Ising model on the half-garnet lattice, with J₁, J₃ and h

The infinite half-garnet lattice has sites (3,0,−2), (2,1,0), (−2,3,0), (0,2,1), (1,0,2), (0,−2,3), repeated with periods (4,4,4), (4,−4,4) and (−4,4,4), with metric R² = x² + y² + z². Each site has a spin σ = ±1, and H = Σ J σᵢσⱼ − Σ h σᵢ, counting each pair once, with couplings labelled by symmetry class.

class | R² | example | pairs per site
1 | 6 | (2,1,0) to (0,2,1) | 2
3 | 22 | (−2,3,0) to (1,0,2) | 2

Bound the ground-state energy per site, E₀, for (J₁, J₃, h) = (5, 1, 1), (−2, 2, 3), (−3, 1, 2) and (6, −1, 3).

With spatial averages M = ⟨σ⟩ and C = ⟨σᵢσⱼ⟩, the energy per site is E = 2J₁C₁ + 2J₃C₃ − hM. An inequality that holds in every state of a small cluster can be averaged over all the cluster's symmetry images. That makes it a linear constraint on these moments in any configuration, periodic or not. Below, a, b, c, … are the values on a cluster's sites, in order, and brackets give the classes of their pairs. Each step adds a constraint that the last optimum violates, and minimizes E again. The steps were picked from a wider search, with the final certificate known.

For (5, 1, 1), E = −M + 10C₁ + 2C₃. Term by term, E ≥ −13 at the moments (M, C₁, C₃) = (1, −1, −1).
On the pair a (−2,3,0), b (1,0,2) [in class 3], L₁ = ⟨(1−a)(1−b)⟩ = 1 − 2M + C₃ ≥ 0. It was −2 at the last optimum; now linear programming gives E ≥ −12 at (0, −1, −1).
On the equilateral triangle a (2,1,0), b (0,2,1), c (1,0,2) [all pairs in class 1], ⟨(a+b+c)²⟩ = 3 + 6C₁ ≥ 1, as the sum is odd, so L₂ = 1 + 3C₁ ≥ 0. It was −2; now E ≥ −16/3 at (0, −1/3, −1).
On (3,0,−2), (2,1,0), (0,2,1) [ab, bc in class 1; ac in 3], (a+b+c)² ≥ 1 gives L₃ = 1 + 2C₁ + C₃ ≥ 0. It was −2/3; now E ≥ −13/3 at (1/3, −1/3, −1/3).
The certificate is E + 13/3 = (1/2)L₁ + (7/3)L₂ + (3/2)L₃, in which no term is negative. From above, a search of periodic cells suggests σ = −1 only where x ≡ 1 mod 2 (6-site cell). Per cell 8 of 12 and 8 of 12 pairs are antiparallel, which matches the optimum, so E₀ = −13/3.
Relative to the ordering energy (a uniformly random configuration’s energy minus this one’s), 13/3, the gap went 200%, 177%, 23%, 0, and dropping one constraint reopens it to 15% (L₁), 108% (L₂) or 23% (L₃). As M = 1/3 − (1/2)L₁ − (1/3)L₂ + (1/2)L₃, any configuration within ε of E₀ has 1/3 − ε ≤ M ≤ 1/3 + (1/3)ε.

For (−2, 2, 3), E = −3M − 4C₁ + 4C₃. With L₁ to L₃, E ≥ −8 at (0, 1, −1).
On the sites of L₃, (a−b+c)² ≥ 1 gives L₄ = 1 − 2C₁ + C₃ ≥ 0. It was −2; now E ≥ −4 at (0, 0, −1).
On a (0,2,1), b (2,1,0), c (0,−2,3), d (−2,−5,0), e (−4,−2,−3), f (−6,1,0), g (−3,4,−2) [ab in 1; bc, cd, de, ef, fg, ga in 3], one of a ≠ b, b ≠ c, c ≠ d, d ≠ e, e ≠ f, f ≠ g, g ≠ a must fail. Their failure rates obey (1 + C₁)/2 + 6(1 + C₃)/2 ≥ 1, or L₅ = 5 + C₁ + 6C₃ ≥ 0. It was −1; now E ≥ −51/13 at (1/13, 1/13, −11/13).
On a (0,2,1), b (−3,4,−2), c (−6,1,0), d (−4,−2,−3), e (−2,−5,0), f (1,−8,2), g (4,−6,−1), k (6,−3,−4), l (3,0,−2) [ab, bc, cd, de, ef, fg, gk, kl, la in class 3], one of a ≠ b, b ≠ c, c ≠ d, d ≠ e, e ≠ f, f ≠ g, g ≠ k, k ≠ l, l ≠ a must fail. Their failure rates obey 9(1 + C₃)/2 ≥ 1, or L₆ = 7 + 9C₃ ≥ 0. It was −8/13; now E ≥ −35/9 at (1/9, 1/9, −7/9).
The certificate is E + 35/9 = (3/2)L₁ + 2L₄ + (1/18)L₆. Take σ = −1 only where z ≡ 0, 1, 5 mod 6 (18-site cell). Per cell 16 of 36 and 32 of 36 pairs are antiparallel, which matches the optimum, so E₀ = −35/9.
Relative to the ordering energy, 35/9, the gap went 106%, 2.9%, 0.88%, 0, and dropping one constraint reopens it to 69% (L₁), 91% (L₄) or 0.88% (L₆). For general couplings the multipliers are h/2 on L₁, −J₁ on L₄ and (2J₁ + 4J₃ − h)/18 on L₆. Varying h alone, the proof holds for 0 ≤ h ≤ 4. Above 4 the structure is beaten by σ = +1 everywhere, with moments (1, 1, 1).

For (−3, 1, 2), E = −2M − 6C₁ + 2C₃. With L₁ to L₆, E ≥ −6 at (1, 1, 1).
The certificate is E + 6 = L₁ + L₄ + 4(1 − C₁). Take σ = +1 everywhere. Per cell 0 of 12 and 0 of 12 pairs are antiparallel, which matches the optimum, so E₀ = −6.
Relative to the ordering energy, 6, dropping one constraint reopens the gap to 30% (L₄). Dropping just L₁ costs nothing. For general couplings the multipliers are h/2 on L₁, (4J₃ − h)/2 on L₄ and h − 2J₁ − 4J₃ on (1 − C₁). Varying h alone, the proof holds for 0 ≤ h ≤ 4.

For (6, −1, 3), E = −3M + 12C₁ − 2C₃. With L₁ to L₆, E ≥ −9 at (1, −1/3, 1).
On (2,1,0), (0,2,1) [in class 1], L₇ = ⟨(1−a)(1−b)⟩ = 1 − 2M + C₁ ≥ 0. It was −4/3; now E ≥ −7 at (1/3, −1/3, 1).
On a (0,2,1), b (−3,4,−2), c (−6,1,0), d (−4,−2,−3), e (−2,−5,0), f (0,−2,3), g (2,1,0) [ga in 1; ab, bc, cd, de, ef, fg in 3], one of a = b, b = c, c = d, d = e, e = f, f = g, g ≠ a must fail. Their failure rates obey 6(1 − C₃)/2 + (1 + C₁)/2 ≥ 1, or L₈ = 5 + C₁ − 6C₃ ≥ 0. It was −4/3; now E ≥ −59/9 at (1/3, −1/3, 7/9).
On a (−2,−3,−4), b (−4,−2,−3), c (−3,−4,−2), d (−5,0,−2), e (−4,2,−1), f (−2,−5,0), g (−6,1,0), k (2,1,0), l (−2,3,0), m (0,2,1), o (−1,−4,2), p (1,0,2), r (0,−2,3), s (−2,−3,4), add these lines, whose means follow the arrows:
  −2(b + c + d + e + m + o + p + r) → −16M
  3(ac + eg + km + os) + 2(bd + cf + el + fo + lm + pr) → 24C₁
  −2(bf + dl + fr + lp) − 3(ad + bg + kr + ps) → −20C₃
  2(co + em) − (be + cd + mr + op) → 0, in a further class 2, with R² = 20
Over 2¹⁴ states the least sum is −28, so L₉ = 7 − 4M + 6C₁ − 5C₃ ≥ 0. It was −2/9; now E ≥ −97/15 at (1/3, −1/3, 11/15).
The certificate is E + 97/15 = (89/30)L₂ + (7/10)L₇ + (2/5)L₉. Take σ = −1 only at (0,−2,−5), (3,0,−2), (−3,4,−2), (−6,1,0), (6,3,0), (0,2,1), (2,−1,4), (−2,5,4), with periods (0,8,0), (8,0,8), (8,0,−8) (24-site cell). Per cell 32 of 48 and 8 of 48 pairs are antiparallel, and the moments are (1/3, −1/3, 2/3), so −97/15 ≤ E₀ ≤ −19/3. The gap, (2/5)·(1/3) = 2/15, comes from L₉ = 1/3. The search did not close it.
Relative to the ordering energy, 19/3, the gap went 42%, 11%, 3.5%, 2.1%, and dropping one constraint widens it to 64% (L₂), 11% (L₇) or 3.5% (L₉). The simpler choice of σ = −1 only where x ≡ 1 mod 2 (6-site cell) has moments (1/3, −1/3, −1/3), so the certificate's nonzero term is L₉ = 16/3, and it lies (2/5)·(16/3) = 32/15 above the lower bound.

The searches whose results were kept took 0.7 s.